What an optimal T2′ certificate looks like

Example 1: NF at 1.29 Å (triplet), in 6-31G

NF, with its nuclei 1.29 Å apart along z. We keep 12 electrons in 16 localized ROHF/6-31G orbitals of the triplet, and freeze 4 core electrons. Filled in Hartree–Fock: 1 = s(N), 2 = σ(N–F), 3 = s(F), 4 = px(F), 5 = py(F). Half filled: 6 = px(N), 7 = py(N). Empty: 8 = σ*(N–F). Outer (empty, and beyond the valence shells): 9–12 = s, px, py, pz on N; 13–16 = s, px, py, pz on F.

H is the Hamiltonian in these orbitals, defined by its integrals rounded to doubles, and E₀ is its lowest triplet energy, in this finite basis and not the continuum. Energies are in millihartree, measured from the Hartree–Fock energy, rounded to −153.72412 hartree. Hartree–Fock means the solution that our iterations reach, which need not be the lowest. Bounds are proved, rounding errors included, and other numbers are only computed. The bounds are rounded outwards, and the windows between them come from the printed numbers. A solve can stop short of its optimum, usually by under 0.1 millihartree, so two solves of the same program can differ slightly.

A lower bound L comes from a semidefinite program that writes H − L as a sum of squares, plus terms that vanish at this electron number and spin. The P, Q and G conditions supply the squares O†O in which O is a sum of terms a_p a_q (P), of terms a†_p a†_q (Q), or of terms a†_p a_q and a constant (G). The T2′ condition supplies (C + u)†(C + u) + (C + v)(C + v)†, whose three-body parts cancel. Here C is a sum of cubic terms a†_p a_q a_r, and u and v are sums of single annihilators. We take the state with S_z = S, and use the terms of T2′ that change S_z by ½. The dual program minimizes the energy over one- and two-electron density matrices that give the vanishing terms a zero mean and no allowed square a negative one. No real state need have these relaxed density matrices. A square's mean is a quadratic form in its coefficients, so each condition says that this form's matrix has no negative eigenvalue. To write it, we normal-order the terms with respect to Hartree–Fock, and count distinct products of spin-orbital operators as orthonormal.

An upper bound comes from a trial state, for which we try two or more choices of orbitals and starting point, suggested by a rough solve with T2′, and keep the most promising. Apart from the bound, we compute the state's second-order perturbation correction, from a random sample of its terms if there are too many to sum. After the rough solve, each solve starts near the trial state's density matrices or from an earlier solution, so a relaxed value that hardly affects the lower bound can stay too close to the trial state's.

A selected-CI trial state of about 2 million determinants in localized orbitals gives E₀ ≤ −202.9, and second-order perturbation theory would lower its energy by less than 0.01. P, Q and G give E₀ ≥ −236.8, so the window between the bounds is 33.9 wide. Adding T2′ gives E₀ ≥ −203.9, a window of 1.0.

Where the energy is. The pair energy of two occupied orbitals is the mean of the terms of H that move an electron from each into the empty orbitals.
pair (a selection) | in the trial state | relaxed, with P, Q and G | relaxed, with T2′ too
1,1: s(N), s(N) | −8.8 | −11.2 | −8.8
2,2: σ(N–F), σ(N–F) | −21.4 | −24.6 | −21.5
2,3: σ(N–F), s(F) | −8.9 | −8.6 | −8.9
2,5: σ(N–F), py(F) | −12.4 | −13.7 | −12.5
3,3: s(F), s(F) | −7.4 | −9.8 | −7.4
3,5: s(F), py(F) | −10.3 | −12.7 | −10.4
4,4: px(F), px(F) | −7.6 | −9.1 | −7.7
4,5: px(F), py(F) | −12.0 | −12.5 | −12.0

Where the slack is. The certificate isn't unique, since a conserved quantity such as N̂ times an annihilator can be moved between C and u and v. We move all of those out of C, which makes its coefficients traceless. A block's weight is the sum of its squared coefficients, its rank counts its orthogonal squares that weigh over 1 millihartree, and its slack is the mean of its squares in the trial state. The slacks add up to the window, apart from rounding. With T2′, the ranks can depend on how many squares our solver starts with, and need not be what the optimum requires. With P, Q and G alone:
block | rank | weight | slack
same-spin P | 80 | 11000 | 3.05
opposite-spin P | 87 | 11000 | 3.86
same-spin Q | 7 | 500 | 0.66
opposite-spin Q | 19 | 2400 | 2.66
spin-conserving G | 106 | 26000 | 19.24
spin-flip G | 74 | 6500 | 4.31
With T2′:
block | rank | weight | slack
same-spin P | 30 | 950 | 0.01
opposite-spin P | 34 | 2200 | 0.01
same-spin Q | 0 | under 1 | 0.00
opposite-spin Q | 3 | 160 | 0.01
spin-conserving G | 20 | 1900 | 0.18
spin-flip G | 16 | 470 | 0.01
T2′ | 32 | 28000 | 0.75

Dressed annihilators. The Hartree–Fock state is annihilated by a_s if s is empty and by a†_s if s is filled. So call a_s the leading term of s, in u if s is empty and in v if it is filled. Let Z be the Gram matrix of the T2′ squares' coefficients, and let W be its block on the leading terms. Column s of Z W⁻¹ defines a square τ_s with the coefficient 1 on the leading term of s and 0 on the other leading terms. With no repulsion, W could be f − μ on the empty orbitals and μ − f on the filled ones, for the Fock matrix f and a Fermi level μ. The table compares them, for the valence orbitals and one outer orbital of each type. It then gives, in thousandths, the trial state's mean of the leading term's square alone (n_s or 1 − n_s, for one spin), its mean of τ_s, and the mean of τ_s at the relaxed density matrices of P, Q and G, where a negative value is a violation. We start the solver with each W_ss near |f_ss − μ|. We stop it once the bound has settled, so a W_ss that hardly affects the bound can still be well off its optimal value.
orbital (a selection) | f_ss | W_ss | leading term alone | τ_s | τ_s, relaxed
1↑ s(N) | −1012 | 732 | 9.9 | 0.08 | −4.2
1↓ s(N) | −761 | 278 | 14.3 | 0.21 | −5.4
2↑ σ(N–F) | −1229 | 893 | 20.0 | 0.10 | −4.3
2↓ σ(N–F) | −1194 | 640 | 19.4 | 0.15 | −4.9
3↑ s(F) | −1344 | 965 | 6.9 | 0.05 | −2.6
3↓ s(F) | −1315 | 748 | 7.1 | 0.09 | −3.2
4↑ px(F) | −776 | 427 | 7.2 | 0.05 | −1.1
4↓ px(F) | −712 | 180 | 21.6 | 0.29 | −4.4
5↑ py(F) | −776 | 427 | 7.2 | 0.05 | −1.1
5↓ py(F) | −712 | 180 | 21.6 | 0.29 | −4.4
6↑ px(N) | −561 | 228 | 8.8 | 0.07 | −1.0
6↓ px(N) | 171 | 117 | 16.7 | 0.29 | −7.3
7↑ py(N) | −561 | 228 | 8.8 | 0.07 | −0.9
7↓ py(N) | 171 | 117 | 16.7 | 0.28 | −7.2
8↑ σ*(N–F) | 391 | 86 | 27.2 | 0.33 | −8.4
8↓ σ*(N–F) | 460 | 375 | 21.8 | 0.12 | −6.7
9↑ outer s(N) | 940 | 703 | 4.2 | 0.02 | −0.2
10↑ outer px(N) | 825 | 613 | 6.3 | 0.02 | −1.1
13↑ outer s(F) | 2070 | 1734 | 3.8 | 0.01 | −1.2
14↑ outer px(F) | 1492 | 1171 | 7.6 | 0.02 | −1.3

Off the diagonal, for spin up:
orbitals (a selection) | f_st | W_st
2,3 (occupied) | −410 | 345
1,2 (occupied) | −275 | 224
5,7 (occupied) | −77 | 71
13,16 (empty) | −286 | −274
8,12 (empty) | −166 | −94
8,13 (empty) | 146 | 125
8,16 (empty) | −134 | −70

Double excitations. If the state has the amplitude t on the excitation i↑ j↓ → a↑ b↓, then to first order τ_a needs the term −t a†_b↓ a_j↓ a_i↑ and τ_i the term t a†_j↓ a_b↓ a_a↑, in order to vanish on it. First-order perturbation theory with the diagonal of f gives t = −(ai|bj)/Δ, where Δ = f_aa + f_bb − f_ii − f_jj. The trial state's counterpart is ⟨a†_a↑ a†_b↓ a_j↓ a_i↑⟩.
i,j → a,b (a selection) | (ai|bj) | Δ | first-order t | trial state | coefficient in τ_a | in τ_i
1,1 → 8,8: s(N), s(N) → σ*(N–F), σ*(N–F) | 73 | 2624 | −0.028 | −0.043 | 0.050 | −0.053
1,1 → 9,9: s(N), s(N) → outer s(N), outer s(N) | 89 | 3722 | −0.024 | −0.029 | 0.028 | −0.018
1,2 → 9,8: s(N), σ(N–F) → outer s(N), σ*(N–F) | −53 | 3606 | 0.015 | 0.018 | −0.018 | 0.009
1,4 → 8,6: s(N), px(F) → σ*(N–F), px(N) | −13 | 2286 | 0.006 | 0.022 | −0.021 | 0.014
2,1 → 8,8: σ(N–F), s(N) → σ*(N–F), σ*(N–F) | −21 | 2841 | 0.007 | 0.020 | −0.036 | 0.024
2,1 → 8,9: σ(N–F), s(N) → σ*(N–F), outer s(N) | −53 | 3390 | 0.016 | 0.019 | −0.026 | 0.020
2,2 → 8,8: σ(N–F), σ(N–F) → σ*(N–F), σ*(N–F) | 212 | 3274 | −0.065 | −0.080 | 0.101 | −0.086
2,4 → 8,6: σ(N–F), px(F) → σ*(N–F), px(N) | 88 | 2503 | −0.035 | −0.047 | 0.054 | −0.044
2,4 → 8,14: σ(N–F), px(F) → σ*(N–F), outer px(F) | 102 | 3848 | −0.027 | −0.024 | 0.028 | −0.027
3,2 → 8,8: s(F), σ(N–F) → σ*(N–F), σ*(N–F) | −16 | 3389 | 0.005 | 0.019 | −0.026 | 0.021
3,3 → 13,13: s(F), s(F) → outer s(F), outer s(F) | 110 | 6818 | −0.016 | −0.019 | 0.018 | −0.019
3,4 → 13,14: s(F), px(F) → outer s(F), outer px(F) | 113 | 5642 | −0.020 | −0.021 | 0.021 | −0.020
4,2 → 14,8: px(F), σ(N–F) → outer px(F), σ*(N–F) | 102 | 3922 | −0.026 | −0.023 | 0.025 | −0.030
4,4 → 14,6: px(F), px(F) → outer px(F), px(N) | 59 | 3151 | −0.019 | −0.023 | 0.020 | −0.025
5,3 → 15,13: py(F), s(F) → outer py(F), outer s(F) | 113 | 5672 | −0.020 | −0.021 | 0.022 | −0.024
5,4 → 15,6: py(F), px(F) → outer py(F), px(N) | 50 | 3151 | −0.016 | −0.017 | 0.015 | −0.020
5,4 → 15,14: py(F), px(F) → outer py(F), outer px(F) | 127 | 4496 | −0.028 | −0.028 | 0.030 | −0.031
5,5 → 15,15: py(F), py(F) → outer py(F), outer py(F) | 163 | 4496 | −0.036 | −0.039 | 0.042 | −0.042
6,1 → 8,6: px(N), s(N) → σ*(N–F), px(N) | 26 | 1884 | −0.014 | −0.025 | 0.024 | −0.030
6,1 → 10,9: px(N), s(N) → outer px(N), outer s(N) | 88 | 3156 | −0.028 | −0.031 | 0.032 | −0.027
6,2 → 10,8: px(N), σ(N–F) → outer px(N), σ*(N–F) | −67 | 3040 | 0.022 | 0.023 | −0.026 | 0.021

Other terms. These are the largest coefficients of a†_p↓ a_q↓ a_r↑ in some of the τ_s for spin up. Before each we give the integral (sr|pq), to which its product with a†_s contributes.

τ_2, led by σ(N–F):
p,q,r | (sr|pq) | coefficient
1,1,8: s(N), s(N), σ*(N–F) | 137 | −0.14
3,3,8: s(F), s(F), σ*(N–F) | −215 | 0.13
9,9,8: outer s(N), outer s(N), σ*(N–F) | 84 | −0.11
12,12,8: outer pz(N), outer pz(N), σ*(N–F) | 84 | −0.10
4,4,8: px(F), px(F), σ*(N–F) | −194 | 0.10
5,5,8: py(F), py(F), σ*(N–F) | −194 | 0.10
16,16,8: outer pz(F), outer pz(F), σ*(N–F) | −158 | 0.10
10,10,8: outer px(N), outer px(N), σ*(N–F) | 91 | −0.09

τ_6, led by px(N):
p,q,r | (sr|pq) | coefficient
10,10,6: outer px(N), outer px(N), px(N) | 547 | −0.10
5,6,5: py(F), px(N), py(F) | 5 | 0.10
15,6,15: outer py(F), px(N), outer py(F) | 2 | 0.10
3,6,3: s(F), px(N), s(F) | 15 | 0.09
4,6,4: px(F), px(N), px(F) | 58 | 0.09
14,6,14: outer px(F), px(N), outer px(F) | 22 | 0.09
9,10,1: outer s(N), outer px(N), s(N) | 87 | −0.08
16,6,16: outer pz(F), px(N), outer pz(F) | 4 | 0.08

τ_15, led by outer py(F):
p,q,r | (sr|pq) | coefficient
5,15,5: py(F), outer py(F), py(F) | 163 | 0.04
15,5,5: outer py(F), py(F), py(F) | 163 | 0.04
14,4,5: outer px(F), px(F), py(F) | 127 | 0.03
5,5,5: py(F), py(F), py(F) | −212 | −0.03
11,11,5: outer py(N), outer py(N), py(F) | −12 | 0.03
3,3,5: s(F), s(F), py(F) | −210 | −0.03
4,4,5: px(F), px(F), py(F) | −190 | −0.03
15,13,13: outer py(F), outer s(F), outer s(F) | 96 | 0.03

How the squares rebuild H. The term a†_s↑ a†_p↓ a_q↓ a_r↑ has the coefficient (sr|pq) in H. The T2′ squares supply it through products of a cubic term with a single operator from u or v, which can carry any of the four indices, and through products of two cubic terms. Up to rounding, the parts in each row add up to the integral.
integral (a selection) | value | single s | single r | single p | single q | two cubic terms | P | Q and G
(1,7|1,7) | 126 | 60 | 4 | 15 | 38 | 8 | 0 | 0
(2,8|2,8) | 212 | 68 | 11 | 49 | 33 | 26 | 0 | 25
(2,8|4,6) | 88 | 33 | 5 | 12 | 5 | 21 | 0 | 12
(2,8|16,8) | 96 | 31 | −1 | 37 | −8 | 12 | 0 | 24
(3,5|3,5) | 142 | 32 | 11 | 39 | 15 | 4 | 0 | 40
(3,5|13,15) | 102 | 25 | 8 | 17 | 32 | 17 | 0 | 3
(5,15|5,15) | 163 | 17 | 48 | 6 | 58 | −1 | 1 | 34
(7,11|7,11) | 120 | 10 | 34 | 1 | 52 | 3 | 6 | 13

Example 2: AlN⁺ at 2.35 Å (quartet), in 6-31G

The definitions and methods carry over from above, with every symbol now referring to this example.

AlN⁺, with its nuclei 2.35 Å apart along z. We keep 7 electrons in 16 localized ROHF/6-31G orbitals of the quartet, and freeze 12 core electrons. Filled in Hartree–Fock: 1 = s(Al), 2 = s(N). Half filled: 3 = pz(N), 4 = px(N), 5 = py(N). Empty: 6 = px(Al), 7 = py(Al), 8 = pz(Al). Outer (empty, and beyond the valence shells): 9–12 = s, px, py, pz on Al; 13–16 = s, px, py, pz on N.

H is the Hamiltonian in these orbitals, defined by its integrals rounded to doubles, and E₀ is its lowest quartet energy, in this finite basis and not the continuum. Energies are in millihartree, measured from the Hartree–Fock energy, rounded to −296.02091 hartree.

A selected-CI trial state of about 20,000 determinants in natural orbitals gives E₀ ≤ −82.34, and second-order perturbation theory would lower its energy by less than 0.01. P, Q and G give E₀ ≥ −91.36, so the window between the bounds is 9.02 wide. Adding T2′ gives E₀ ≥ −82.61, a window of 0.27.

Where the energy is.
pair (a selection) | in the trial state | relaxed, with P, Q and G | relaxed, with T2′ too
1,1: s(Al), s(Al) | −29.5 | −29.4 | −29.5
1,2: s(Al), s(N) | −0.6 | −0.9 | −0.6
1,3: s(Al), pz(N) | −1.3 | −1.3 | −1.3
1,4: s(Al), px(N) | −0.2 | −0.3 | −0.2
2,2: s(N), s(N) | −4.2 | −4.6 | −4.2
2,3: s(N), pz(N) | −5.6 | −6.4 | −5.7
2,4: s(N), px(N) | −5.5 | −6.0 | −5.5
3,5: pz(N), py(N) | −3.5 | −4.3 | −3.6
4,5: px(N), py(N) | −3.2 | −3.9 | −3.3

Where the slack is. With P, Q and G alone:
block | rank | weight | slack
same-spin P | 143 | 15000 | 1.48
opposite-spin P | 150 | 15000 | 1.16
same-spin Q | 4 | 110 | 0.05
opposite-spin Q | 4 | 640 | 0.53
spin-conserving G | 70 | 13000 | 4.66
spin-flip G | 65 | 5200 | 1.14
With T2′:
block | rank | weight | slack
same-spin P | 79 | 3500 | 0.00
opposite-spin P | 86 | 5900 | 0.01
same-spin Q | 0 | under 1 | 0.00
opposite-spin Q | 0 | under 1 | 0.00
spin-conserving G | 20 | 590 | 0.03
spin-flip G | 24 | 800 | 0.00
T2′ | 41 | 15000 | 0.22

Dressed annihilators. Here W is nearly singular, so in forming the τ_s we don't count the leading term of 1↓.
orbital (a selection) | f_ss | W_ss | leading term alone | τ_s | τ_s, relaxed
1↑ s(Al) | −667 | 173 | 54.1 | 0.10 | −5.9
1↓ s(Al) | −640 | 55 | 75.4 | – | –
2↑ s(N) | −1393 | 761 | 5.8 | 0.03 | −2.2
2↓ s(N) | −996 | 260 | 14.7 | 0.10 | −5.1
3↑ pz(N) | −799 | 161 | 17.2 | 0.13 | −3.2
3↓ pz(N) | −70 | 100 | 20.7 | 0.25 | −4.9
4↑ px(N) | −813 | 161 | 7.8 | 0.07 | −2.5
4↓ px(N) | −35 | 91 | 2.0 | 0.07 | −0.1
5↑ py(N) | −813 | 161 | 7.8 | 0.07 | −2.5
5↓ py(N) | −35 | 90 | 2.0 | 0.07 | −0.1
6↑ px(Al) | −179 | 24 | 21.0 | 0.19 | −0.8
6↓ px(Al) | −167 | 104 | 18.5 | 0.03 | −0.1
7↑ py(Al) | −179 | 24 | 21.0 | 0.18 | −0.8
7↓ py(Al) | −167 | 104 | 18.5 | 0.03 | −0.1
8↑ pz(Al) | −110 | 102 | 24.1 | 0.13 | −4.5
8↓ pz(Al) | −61 | 203 | 15.7 | 0.05 | −0.9
9↑ outer s(Al) | 22 | 256 | 1.0 | 0.01 | 0.0
10↑ outer px(Al) | 98 | 298 | 2.1 | 0.01 | −0.1
13↑ outer s(N) | 856 | 969 | 4.1 | 0.01 | −0.5
14↑ outer px(N) | 635 | 754 | 5.2 | 0.01 | −1.0

Off the diagonal, for spin up:
orbitals (a selection) | f_st | W_st
1,3 (occupied) | 92 | −56
1,2 (occupied) | −72 | 58
2,3 (occupied) | −64 | 47
12,16 (empty) | −81 | −79
13,16 (empty) | −80 | −62
8,13 (empty) | 69 | 49
8,16 (empty) | −57 | −33

Double excitations.
i,j → a,b (a selection) | (ai|bj) | Δ | first-order t | trial state | coefficient in τ_a | in τ_i
1,1 → 6,6: s(Al), s(Al) → px(Al), px(Al) | 67 | 961 | −0.070 | −0.118 | 0.198 | −0.105
1,1 → 7,11: s(Al), s(Al) → py(Al), outer py(Al) | −33 | 1227 | 0.027 | 0.039 | −0.060 | 0.023
1,1 → 8,3: s(Al), s(Al) → pz(Al), pz(N) | −21 | 1127 | 0.019 | 0.045 | −0.008 | 0.065
1,1 → 8,8: s(Al), s(Al) → pz(Al), pz(Al) | 59 | 1136 | −0.052 | −0.084 | 0.085 | −0.107
2,2 → 13,13: s(N), s(N) → outer s(N), outer s(N) | 78 | 4207 | −0.019 | −0.022 | 0.022 | −0.019
2,2 → 15,5: s(N), s(N) → outer py(N), py(N) | −35 | 2989 | 0.012 | 0.018 | −0.015 | 0.020
3,1 → 6,6: pz(N), s(Al) → px(Al), px(Al) | 12 | 1093 | −0.011 | −0.031 | 0.061 | −0.027
3,1 → 8,3: pz(N), s(Al) → pz(Al), pz(N) | −22 | 1259 | 0.017 | 0.073 | −0.028 | 0.051
3,1 → 8,8: pz(N), s(Al) → pz(Al), pz(Al) | 9 | 1268 | −0.007 | −0.021 | 0.024 | −0.036
3,1 → 12,3: pz(N), s(Al) → outer pz(Al), pz(N) | 8 | 1476 | −0.005 | −0.021 | 0.011 | −0.021
3,2 → 16,13: pz(N), s(N) → outer pz(N), outer s(N) | 83 | 3477 | −0.024 | −0.026 | 0.026 | −0.022
4,2 → 14,13: px(N), s(N) → outer px(N), outer s(N) | 89 | 3406 | −0.026 | −0.029 | 0.029 | −0.031
5,1 → 7,3: py(N), s(Al) → py(Al), pz(N) | 8 | 1204 | −0.007 | −0.030 | 0.015 | −0.020
5,2 → 8,5: py(N), s(N) → pz(Al), py(N) | −18 | 1664 | 0.011 | 0.022 | −0.018 | 0.027

Other terms.

τ_2, led by s(N):
p,q,r | (sr|pq) | coefficient
2,3,3: s(N), pz(N), pz(N) | 125 | −0.13
2,5,5: s(N), py(N), py(N) | 136 | −0.13
2,4,4: s(N), px(N), px(N) | 136 | −0.13
13,5,15: outer s(N), py(N), outer py(N) | 33 | −0.10
13,4,14: outer s(N), px(N), outer px(N) | 33 | −0.10
13,16,3: outer s(N), outer pz(N), pz(N) | 83 | −0.09
13,3,16: outer s(N), pz(N), outer pz(N) | 30 | −0.09
13,15,5: outer s(N), outer py(N), py(N) | 88 | −0.09

τ_4, led by px(N):
p,q,r | (sr|pq) | coefficient
2,4,2: s(N), px(N), s(N) | 136 | −0.24
13,4,13: outer s(N), px(N), outer s(N) | 36 | −0.23
14,4,14: outer px(N), px(N), outer px(N) | 125 | −0.22
4,4,4: px(N), px(N), px(N) | 707 | −0.15
16,4,16: outer pz(N), px(N), outer pz(N) | 14 | −0.12
14,14,4: outer px(N), outer px(N), px(N) | 557 | −0.11
9,9,4: outer s(Al), outer s(Al), px(N) | 181 | 0.11
15,4,15: outer py(N), px(N), outer py(N) | 14 | −0.11

τ_8, led by pz(Al):
p,q,r | (sr|pq) | coefficient
2,3,2: s(N), pz(N), s(N) | 24 | 0.25
6,6,8: px(Al), px(Al), pz(Al) | 276 | 0.21
7,7,8: py(Al), py(Al), pz(Al) | 276 | 0.21
1,8,1: s(Al), pz(Al), s(Al) | 59 | 0.20
13,8,8: outer s(N), pz(Al), pz(Al) | 1 | −0.20
1,1,8: s(Al), s(Al), pz(Al) | 320 | 0.19
8,8,8: pz(Al), pz(Al), pz(Al) | 310 | 0.19
5,5,8: py(N), py(N), pz(Al) | 268 | −0.18

How the squares rebuild H.
integral (a selection) | value | single s | single r | single p | single q | two cubic terms | P | Q and G
(2,3|2,3) | 125 | 95 | 2 | 8 | 13 | 7 | 0 | 0
(2,5|2,5) | 136 | 90 | 2 | 11 | 20 | 11 | 0 | 2
(2,5|13,15) | 88 | 65 | −5 | 3 | 3 | 15 | 2 | 5
(2,13|2,13) | 78 | 14 | 23 | 6 | 23 | 3 | 2 | 8
(2,13|3,16) | 83 | 16 | 28 | 0 | 27 | 4 | 2 | 5
(2,13|4,14) | 89 | 18 | 32 | 2 | 26 | 5 | 2 | 6
(3,16|3,16) | 111 | 5 | 39 | 0 | 47 | 7 | 5 | 6
(4,14|5,15) | 97 | 8 | 34 | 2 | 36 | 9 | 1 | 8
(13,14|13,14) | 72 | 11 | 18 | 4 | 4 | 0 | 34 | 0
(13,16|13,16) | 69 | 10 | 12 | 1 | 1 | 8 | 38 | 0

Example 3: Cl···Cl···NH₂ with Cl1 2.45 Å from Cl2 and 2.14 Å from N (doublet), in 6-31G

The definitions and methods carry over from above, with every symbol now referring to this example.

The reacting complex Cl···Cl···NH₂, with Cl1 2.45 Å from Cl2 and 2.14 Å from N, in a straight line. Its nuclei are fixed at these points, in Å:
Cl1 0.506 −0.034 0
Cl2 −1.944 0.015 0
N 2.645 −0.077 0
H4 2.963 0.43 −0.817
H5 2.963 0.43 0.817
We keep 21 electrons in 28 localized ROHF/6-31G orbitals of the doublet, and freeze 22 core electrons. Filled in Hartree–Fock: 1 = s(Cl1), 2 = p(Cl1), 3 = pz(Cl1), 4 = σ(Cl1–Cl2), 5 = s(Cl2), 6 = p(Cl2), 7 = pz(Cl2), 8 = sp(N), 9 = σ(N–H4), 10 = σ(N–H5). Half filled: 11 = p(N). Empty: 12 = σ*(Cl2–Cl1–N), 13 = σ*(N–H4), 14 = σ*(N–H5). Outer (empty, and beyond the valence shells): 15–18 = s, px, py, pz on Cl1; 19–22 = s, px, py, pz on Cl2; 23–26 = s, px, py, pz on N; 27 = s on H4; 28 = s on H5.

H is the Hamiltonian in these orbitals, defined by its integrals rounded to doubles, and E₀ is its lowest doublet energy, in this finite basis and not the continuum. Energies are in millihartree, measured from the Hartree–Fock energy, rounded to −974.38062 hartree.

A selected-CI trial state of about 2 million determinants in localized orbitals gives E₀ ≤ −245.0, and second-order perturbation theory would lower its energy by 1.7. P, Q and G give E₀ ≥ −319.0, so the window between the bounds is 74.0 wide. Adding T2′ gives E₀ ≥ −250.1, a window of 5.1.

Where the energy is.
pair (a selection) | in the trial state | relaxed, with P, Q and G | relaxed, with T2′ too
1,1: s(Cl1), s(Cl1) | −4.3 | −6.6 | −4.4
4,4: σ(Cl1–Cl2), σ(Cl1–Cl2) | −20.6 | −18.2 | −19.3
5,7: s(Cl2), pz(Cl2) | −4.1 | −5.9 | −4.2
8,8: sp(N), sp(N) | −11.6 | −17.4 | −11.9
8,9: sp(N), σ(N–H4) | −9.0 | −9.9 | −9.2
8,11: sp(N), p(N) | −7.6 | −11.0 | −7.9
9,10: σ(N–H4), σ(N–H5) | −9.1 | −10.7 | −9.3
10,10: σ(N–H5), σ(N–H5) | −18.9 | −24.2 | −19.1
10,11: σ(N–H5), p(N) | −7.0 | −9.9 | −7.4

Where the slack is. With P, Q and G alone:
block | rank | weight | slack
same-spin P | 181 | 13000 | 5.48
opposite-spin P | 231 | 15000 | 8.35
same-spin Q | 34 | 670 | 1.77
opposite-spin Q | 60 | 4200 | 9.27
spin-conserving G | 299 | 31000 | 39.74
spin-flip G | 219 | 8000 | 9.24
With T2′:
block | rank | weight | slack
same-spin P | 42 | 910 | 0.02
opposite-spin P | 66 | 3200 | 0.05
same-spin Q | 9 | 73 | 0.01
opposite-spin Q | 21 | 1600 | 0.29
spin-conserving G | 42 | 2700 | 0.56
spin-flip G | 19 | 130 | 0.00
T2′ | 64 | 36000 | 4.03

Dressed annihilators. Here W is nearly singular, so in forming the τ_s we don't count the leading terms of 7↑, 6↓, 7↓, 8↓ and 11↓.
orbital (a selection) | f_ss | W_ss | leading term alone | τ_s | τ_s, relaxed
1↑ s(Cl1) | −1085 | 619 | 8.5 | 0.19 | −4.8
1↓ s(Cl1) | −1078 | 567 | 11.0 | 0.19 | −5.9
2↑ p(Cl1) | −512 | 90 | 6.9 | 0.49 | −1.2
2↓ p(Cl1) | −506 | 56 | 17.1 | 1.65 | −11.2
3↑ pz(Cl1) | −508 | 101 | 6.5 | 0.31 | −1.0
3↓ pz(Cl1) | −506 | 48 | 6.4 | 0.76 | −2.3
4↑ σ(Cl1–Cl2) | −530 | 179 | 58.3 | 1.77 | −14.6
4↓ σ(Cl1–Cl2) | −511 | 115 | 160.8 | 2.59 | −32.7
5↑ s(Cl2) | −996 | 541 | 5.1 | 0.17 | −4.0
5↓ s(Cl2) | −990 | 507 | 11.3 | 0.23 | −6.7
6↑ p(Cl2) | −434 | 35 | 6.0 | 0.87 | 0.3
6↓ p(Cl2) | −432 | 10 | 11.0 | – | –
7↑ pz(Cl2) | −434 | 31 | 5.8 | – | –
7↓ pz(Cl2) | −432 | 9 | 6.0 | – | –
8↑ sp(N) | −739 | 249 | 34.9 | 1.52 | −16.8
8↓ sp(N) | −663 | 173 | 45.1 | – | –
9↑ σ(N–H4) | −918 | 454 | 15.1 | 0.36 | −7.8
9↓ σ(N–H4) | −873 | 386 | 17.0 | 0.32 | −9.4
10↑ σ(N–H5) | −918 | 454 | 15.1 | 0.36 | −7.8
10↓ σ(N–H5) | −873 | 386 | 17.0 | 0.32 | −9.4
11↑ p(N) | −570 | 77 | 51.0 | 2.38 | −12.7
11↓ p(N) | 60 | 22 | 148.8 | – | –
12↑ σ*(Cl2–Cl1–N) | −4 | 31 | 133.5 | 8.65 | −57.6
12↓ σ*(Cl2–Cl1–N) | 29 | 100 | 82.3 | 2.23 | −34.0
13↑ σ*(N–H4) | 496 | 431 | 12.7 | 0.25 | −4.8
13↓ σ*(N–H4) | 520 | 508 | 12.4 | 0.17 | −3.7
14↑ σ*(N–H5) | 496 | 431 | 12.7 | 0.25 | −4.8
14↓ σ*(N–H5) | 520 | 508 | 12.4 | 0.17 | −3.7
15↑ outer s(Cl1) | 614 | 604 | 4.0 | 0.11 | −1.7
16↑ outer px(Cl1) | 883 | 842 | 2.1 | 0.08 | −1.9
23↑ outer s(N) | 1331 | 1209 | 2.6 | 0.07 | −0.7
24↑ outer px(N) | 976 | 893 | 4.4 | 0.11 | −1.8
27↑ outer s(H4) | 828 | 773 | 1.1 | 0.06 | −0.2

Off the diagonal, for spin up:
orbitals (a selection) | f_st | W_st
8,10 (occupied) | −198 | 155
9,10 (occupied) | −176 | 146
4,5 (occupied) | −129 | 106
1,8 (occupied) | −92 | 81
14,28 (empty) | 382 | 314
13,26 (empty) | 129 | 88
23,24 (empty) | −109 | −91
16,19 (empty) | 98 | 98

Double excitations.
i,j → a,b (a selection) | (ai|bj) | Δ | first-order t | trial state | coefficient in τ_a | in τ_i
1,4 → 12,12: s(Cl1), σ(Cl1–Cl2) → σ*(Cl2–Cl1–N), σ*(Cl2–Cl1–N) | −12 | 1621 | 0.007 | 0.030 | −0.074 | 0.043
2,2 → 17,17: p(Cl1), p(Cl1) → outer py(Cl1), outer py(Cl1) | 70 | 2288 | −0.031 | −0.037 | 0.038 | −0.028
3,3 → 18,18: pz(Cl1), pz(Cl1) → outer pz(Cl1), outer pz(Cl1) | 71 | 2287 | −0.031 | −0.038 | 0.038 | −0.028
4,4 → 12,11: σ(Cl1–Cl2), σ(Cl1–Cl2) → σ*(Cl2–Cl1–N), p(N) | −32 | 1097 | 0.029 | 0.078 | −0.036 | 0.087
4,4 → 12,12: σ(Cl1–Cl2), σ(Cl1–Cl2) → σ*(Cl2–Cl1–N), σ*(Cl2–Cl1–N) | 120 | 1066 | −0.113 | −0.156 | 0.209 | −0.228
4,8 → 12,11: σ(Cl1–Cl2), sp(N) → σ*(Cl2–Cl1–N), p(N) | 2 | 1249 | −0.002 | 0.046 | 0.017 | 0.032
6,6 → 21,21: p(Cl2), p(Cl2) → outer py(Cl2), outer py(Cl2) | 74 | 2218 | −0.033 | −0.040 | 0.041 | −0.039
7,7 → 22,22: pz(Cl2), pz(Cl2) → outer pz(Cl2), outer pz(Cl2) | 74 | 2218 | −0.033 | −0.040 | 0.040 | –
8,4 → 12,11: sp(N), σ(Cl1–Cl2) → σ*(Cl2–Cl1–N), p(N) | −20 | 1306 | 0.015 | 0.099 | −0.044 | 0.048
8,8 → 12,12: sp(N), sp(N) → σ*(Cl2–Cl1–N), σ*(Cl2–Cl1–N) | 57 | 1427 | −0.040 | −0.046 | 0.086 | −0.082
10,10 → 14,14: σ(N–H5), σ(N–H5) → σ*(N–H5), σ*(N–H5) | 172 | 2807 | −0.061 | −0.081 | 0.073 | −0.070
11,2 → 12,11: p(N), p(Cl1) → σ*(Cl2–Cl1–N), p(N) | −9 | 1132 | 0.008 | 0.038 | −0.008 | 0.017
11,4 → 12,11: p(N), σ(Cl1–Cl2) → σ*(Cl2–Cl1–N), p(N) | 19 | 1137 | −0.017 | −0.136 | 0.023 | −0.015
11,4 → 12,12: p(N), σ(Cl1–Cl2) → σ*(Cl2–Cl1–N), σ*(Cl2–Cl1–N) | −16 | 1106 | 0.014 | 0.032 | −0.072 | 0.062
11,8 → 12,12: p(N), sp(N) → σ*(Cl2–Cl1–N), σ*(Cl2–Cl1–N) | −33 | 1258 | 0.026 | 0.032 | −0.079 | 0.060

Other terms.

τ_1, led by s(Cl1):
p,q,r | (sr|pq) | coefficient
7,7,12: pz(Cl2), pz(Cl2), σ*(Cl2–Cl1–N) | −30 | 0.08
6,6,12: p(Cl2), p(Cl2), σ*(Cl2–Cl1–N) | −30 | 0.08
5,5,12: s(Cl2), s(Cl2), σ*(Cl2–Cl1–N) | −31 | 0.08
22,22,12: outer pz(Cl2), outer pz(Cl2), σ*(Cl2–Cl1–N) | −23 | 0.08
21,21,12: outer py(Cl2), outer py(Cl2), σ*(Cl2–Cl1–N) | −23 | 0.08
20,20,12: outer px(Cl2), outer px(Cl2), σ*(Cl2–Cl1–N) | −24 | 0.08
19,19,12: outer s(Cl2), outer s(Cl2), σ*(Cl2–Cl1–N) | −24 | 0.08
15,18,3: outer s(Cl1), outer pz(Cl1), pz(Cl1) | 72 | −0.06

τ_2, led by p(Cl1):
p,q,r | (sr|pq) | coefficient
1,2,1: s(Cl1), p(Cl1), s(Cl1) | 117 | −0.21
15,17,1: outer s(Cl1), outer py(Cl1), s(Cl1) | 71 | −0.13
5,6,5: s(Cl2), p(Cl2), s(Cl2) | −2 | 0.09
3,3,2: pz(Cl1), pz(Cl1), p(Cl1) | 476 | −0.09
1,1,2: s(Cl1), s(Cl1), p(Cl1) | 535 | −0.09
15,15,2: outer s(Cl1), outer s(Cl1), p(Cl1) | 393 | −0.09
18,18,2: outer pz(Cl1), outer pz(Cl1), p(Cl1) | 374 | −0.09
3,2,3: pz(Cl1), p(Cl1), pz(Cl1) | 30 | −0.08

τ_4, led by σ(Cl1–Cl2):
p,q,r | (sr|pq) | coefficient
5,5,12: s(Cl2), s(Cl2), σ*(Cl2–Cl1–N) | 135 | −0.33
1,1,12: s(Cl1), s(Cl1), σ*(Cl2–Cl1–N) | −146 | 0.31
7,7,12: pz(Cl2), pz(Cl2), σ*(Cl2–Cl1–N) | 111 | −0.31
6,6,12: p(Cl2), p(Cl2), σ*(Cl2–Cl1–N) | 111 | −0.31
3,3,12: pz(Cl1), pz(Cl1), σ*(Cl2–Cl1–N) | −122 | 0.29
20,20,12: outer px(Cl2), outer px(Cl2), σ*(Cl2–Cl1–N) | 90 | −0.29
22,22,12: outer pz(Cl2), outer pz(Cl2), σ*(Cl2–Cl1–N) | 77 | −0.29
21,21,12: outer py(Cl2), outer py(Cl2), σ*(Cl2–Cl1–N) | 77 | −0.28

τ_13, led by σ*(N–H4):
p,q,r | (sr|pq) | coefficient
9,9,13: σ(N–H4), σ(N–H4), σ*(N–H4) | 675 | 0.09
9,9,8: σ(N–H4), σ(N–H4), sp(N) | 42 | 0.09
27,27,8: outer s(H4), outer s(H4), sp(N) | 33 | 0.08
27,27,13: outer s(H4), outer s(H4), σ*(N–H4) | 509 | 0.08
13,13,8: σ*(N–H4), σ*(N–H4), sp(N) | 33 | 0.07
13,13,9: σ*(N–H4), σ*(N–H4), σ(N–H4) | 1 | −0.07
13,9,9: σ*(N–H4), σ(N–H4), σ(N–H4) | 172 | 0.07
13,9,13: σ*(N–H4), σ(N–H4), σ*(N–H4) | 1 | −0.07

How the squares rebuild H.
integral (a selection) | value | single s | single r | single p | single q | two cubic terms | P | Q and G
(1,2|1,2) | 117 | 11 | 5 | 13 | 5 | 2 | 0 | 82
(1,3|1,3) | 118 | 12 | 7 | 11 | 5 | 2 | 0 | 80
(1,3|15,18) | 72 | 26 | 8 | 8 | 15 | 15 | 0 | 0
(4,12|4,12) | 120 | 32 | 6 | 19 | 13 | 31 | 0 | 20
(5,7|19,22) | 71 | 14 | 1 | 6 | 23 | 26 | 0 | 1
(8,11|8,11) | 75 | 9 | 2 | 10 | 2 | 7 | 0 | 45
(10,14|10,14) | 172 | 29 | 37 | 26 | 42 | 2 | 14 | 22
(14,28|14,28) | 92 | −8 | −6 | −4 | −7 | −9 | 124 | 1